The first electron miniband of a nonpolar ZnO/MgZnO superlattice with six layers in 6.2 nm

At zero in-plane momentum, an electron's envelope u(z) has H = −(d/dz) p (d/dz) + V, with p = (38.1/m) meV nm² for a relative mass m. These model layers repeat without end:

layer | material | d (nm) | V (meV) | m
1 | Mg0.3Zn0.7O | 0.5 | 420 | 0.3
2 | ZnO | 1 | 0 | 0.24
3 | Mg0.3Zn0.7O | 0.5 | 420 | 0.3
4 | Mg0.1Zn0.9O | 1.2 | 140 | 0.26
5 | Mg0.3Zn0.7O | 1 | 420 | 0.3
6 | Mg0.1Zn0.9O | 2 | 140 | 0.26

Enclose miniband 1 for all Bloch vectors, in meV.

All bounds are rounded outwards (lower ones down, upper ones up). Widths, gaps and percentages come from the printed bounds.

A free (Neumann) cut lets u jump, so it can only lower the levels. A hard (Dirichlet) one forces u = 0, and can only raise them. Neither leaves any dependence on the Bloch vector. Cutting all six interfaces leaves boxes with levels V + p(jπ/d)², from j = 0 if free and j = 1 if hard. Here p ≈ 127.00, 158.75, 127.00, 146.54, 127.00, 146.54 and pπ²/d² ≈ 5013.8, 1566.8, 5013.8, 1004.4, 1253.4, 361.57. Rounded outwards, the free levels start 0, 140 and the hard ones 502, 1145.

Cutting through the middles of layers 1, 3 and 5 leaves three wells.

between layers | lowest free levels ≥ | lowest hard levels ≤
1 and 3 | 129.2, 940.8 | 631.6
3 and 5 | 235.6 | 516.4
5 and 1 | 201.5 | 329.5, 901.3

Sorted, these put miniband 1 in [129.2, 329.5] and miniband 2 above 201.5, which doesn't separate them.

Each level is certified by a count. A layer's solution with end values u and w gives ⟨H − E⟩ = a(u² + w²) − 2buw, where q = √(|E − V|/p), a = pq cot qd and b = pq/sin qd (hyperbolic if E < V). Adding these forms gives an exact Schur complement, a cyclic matrix in which neighbouring interfaces couple by −b (the last by +b if u is antiperiodic). So the levels below E number Σ ⌊qd/π⌋, over layers with E > V, plus that matrix's negative pivots (Wittrick–Williams).

By Floquet theory the bottom of miniband 1 is the first periodic level. At E = 184.6, with p and q unrounded in the later columns:

layer | E − V | q | qd | a | b
1 | −235.4 | 1.3614 | 0.681 | 292.07 | 235.39
2 | 184.6 | 1.0783 | 1.078 | 91.85 | 194.27
3 | −235.4 | 1.3614 | 0.681 | 292.07 | 235.39
4 | 44.6 | 0.5517 | 0.662 | 103.73 | 131.51
5 | −235.4 | 1.3614 | 1.361 | 197.21 | 94.86
6 | 44.6 | 0.5517 | 1.103 | 40.80 | 90.56

From the interface before layer 1, the diagonal is 332.87, 383.92, 383.92, 395.80, 300.94, 238.01 and the corner entry −90.56. These rounded entries have pivots 333, 217, 210, 132, 170, 0.63, of the same signs as the exact ones, so the count is 0 + 0 = 0 and the bottom is above 184.6.

The top of miniband 1 is the first antiperiodic level. At E = 198.4:

layer | E − V | q | qd | a | b
1 | −221.6 | 1.3209 | 0.660 | 289.90 | 236.43
2 | 198.4 | 1.1179 | 1.118 | 86.36 | 197.37
3 | −221.6 | 1.3209 | 0.660 | 289.90 | 236.43
4 | 58.4 | 0.6313 | 0.758 | 97.81 | 134.63
5 | −221.6 | 1.3209 | 1.321 | 193.49 | 96.41
6 | 58.4 | 0.6313 | 1.263 | 29.45 | 97.08

From the interface before layer 1, the diagonal is 319.35, 376.26, 376.26, 387.71, 291.30, 222.94 and the corner entry 97.08. These rounded entries have pivots 319, 201, 183, 81.7, 69.4, −3.3, of the same signs as the exact ones, so the count is 0 + 1 = 1 and the top is below 198.4.

Bisecting on the same count gives the levels for each choice of cut:

cut at | bottom ≥ | top ≤ | excess over the last row's width | time
every interface | 0 | 502 | 3567% | –
every barrier | 129.2 | 329.5 | 1363% | 0.1 s
middle of layer 1 only | 169.9 | 254.4 | 517% | 48 ms on average
middle of layer 2 only | 182.5 | 247.7 | 376% | –
middle of layer 3 only | 164.6 | 228.7 | 368% | –
middle of layer 4 only | 178.0 | 207.5 | 115% | –
middle of layer 5 only | 184.56 | 198.38 | 0.95% | –
middle of layer 6 only | 178.0 | 215.8 | 176% | –
no cut | 184.64 | 198.33 | – | 37 ms

The free cut in layer 3 loses about 20 at the bottom. Adding γu² just after it and subtracting γu² just before it changes nothing in the uncut crystal, but makes the bound 177.94 at γ = −36, 184.64 at γ = −71 and 112.58 at γ = −140 meV nm. These γ are chosen from the uncut crystal's edge state, as about half, once and twice its p(du/dz)/u ≈ −71.2 there.

With no cut, the bottom is also at most 184.65 and the top at least 198.32, so the width lies in [13.67, 13.69]. Miniband 2 starts in [256.10, 256.11], so the gap above lies in [57.77, 57.79].